Stark shift of methylthiirane at 20 kV/cm

Treat methylthiirane (SMILES CC1CS1) as a rigid rotor with principal axes a, b and c, ignoring nuclear spin. Its calculated dipole (B3LYP/def2-SVPD) is 1.72 D along the a axis, 1.22 D along the b axis and 0.24 D along the c axis. With no angular momentum about the field, a state is a function of the field's direction n = (x, y, z) in the frame (a, b, c). In GHz, with its rounded rotational constants, a coupling of 0.5034 per D·kV/cm and L = −i n×∇ on the unit sphere,

H = 11.6 L_x² + 4.78 L_y² + 3.88 L_z² − 17.3x − 12.3y − 2.4z.

Bound its lowest eigenvalue E, and how well 20 kV/cm orients the dipole. All claims are about this model, not about experiment.

Bounds, including derived ones and any figure marked "at least", are rounded outwards (lower ones down, upper ones up), and the field term's minimum is rounded down. Gaps and percentages come from the printed bounds.

The field term alone gives E ≥ −21.3622. To use the kinetic energy, take Barta's bound E ≥ min Hψ/ψ with ψ = exp(k·n). The linear part of this local energy is (8.66k_x − 17.3)x + (15.48k_y − 12.3)y + (16.38k_z − 2.4)z, and the rest is −11.6(n×k)_x² − 4.78(n×k)_y² − 3.88(n×k)_z². Cancelling the linear part, with k ≈ (2, 0.795, 0.147), proves E ≥ −26.6, worse than before. The better choice k = (0.97, 0.49, 0.093) has

Hψ/ψ ≈ −8.9x − 4.715y − 0.877z − 0.973x² + 3.688xy + 0.862xz − 3.751y² + 1.057yz − 7.283z².

Add 7.37(x² + y² + z² − 1), which is zero, and complete the squares:

6.397(x + 0.2883y + 0.06741z − 0.6956)² + 3.087(y + 0.131z − 0.3481)² + 0.005326(z + 0.4398)² − 10.84.

Done in exact fractions, this gives E ≥ −10.85.

From above, k = (1.25, 0.6, 0.1) has |⟨n⟩| = coth 2|k| − 1/(2|k|) = 0.648048, with |k| = 1.39014, and energy (0.648048/1.39014)(4.33·1.25² + 7.74·0.6² + 8.19·0.1² − 17.3·1.25 − 12.3·0.6 − 2.4·0.1). Hence E ≤ −9.142.

For a convergent ladder, keep the spherical harmonics up to J, and within the rest replace the field term by its minimum, about −21.3622. That lowers H and leaves only shell J + 1 coupled; higher shells lie above 3.88(J + 2)(J + 3) − 21.3622. At J = 0 the coupled levels solve E = −17.3²/[3(−12.70 − E)] − 12.3²/[3(−5.88 − E)] − 2.4²/[3(−4.98 − E)], and the bound is the least of all these.

J | lower | Ritz (upper) | gap/|E| | time
0 | −20 | 0 | 217% | 5 ms
1 | −10.5 | −8.1 | 26% | 5 ms
2 | −9.241 | −9.167 | 0.80% | 5 ms
3 | −9.2173 | −9.2162 | 0.012% | 6 ms
4 | −9.2170634 | −9.2170564 | 7.6×10⁻⁵% | 8 ms
5 | −9.2170624 | −9.2170623 | 1.1×10⁻⁶% | 10 ms

So the exponentials miss E by 18% from below and 0.81% from above, and the ladder passes them at J = 1 and J = 2. Second-order perturbation theory, −(17.3²/8.66 + 12.3²/15.48 + 2.4²/16.38)/3 = −14.89, is too low by at least 5.6. Harmonic libration about the field, with quanta 12.92 and 17.43, gives half their sum less 21.3622, or −6.187, too high by at least 3.0. Taken alone, the dipole along a gives [−7.3705, −7.3704], the dipole along b gives [−2.8897, −2.8896] and the dipole along c gives [−0.11663, −0.11662]; their sum is too low by at least 1.1.

E is concave in the field, and its slope against the relative field is −√(17.3² + 12.3² + 2.4²)⟨cos⟩, for the angle between dipole and field. At 19.8 and 20.2 kV/cm it is at least −9.08037 and −9.35416, against at most −9.21706 midway. So (−9.08037 + 9.21706)/0.01 ≤ √(17.3² + 12.3² + 2.4²)⟨cos⟩ ≤ (−9.21706 + 9.35416)/0.01, and for methylthiirane ⟨cos⟩ lies in [0.6398, 0.6418]. The last Ritz state has ⟨n⟩ = (0.584, 0.281, 0.052), uncertified, for a dipole along (0.81, 0.576, 0.112). The next eigenvalue of this H, 8.66 above E without a field, lies in [7.353755, 7.353757] by the last row's matrices, which is 16.5708 to 16.5709 above it.

Gaps and ratios use the printed bounds unless stated. Intermediate decimals and uncertified values are each rounded from full precision. The comparisons with E use the table's best bounds, which are tighter than the worked exponentials'.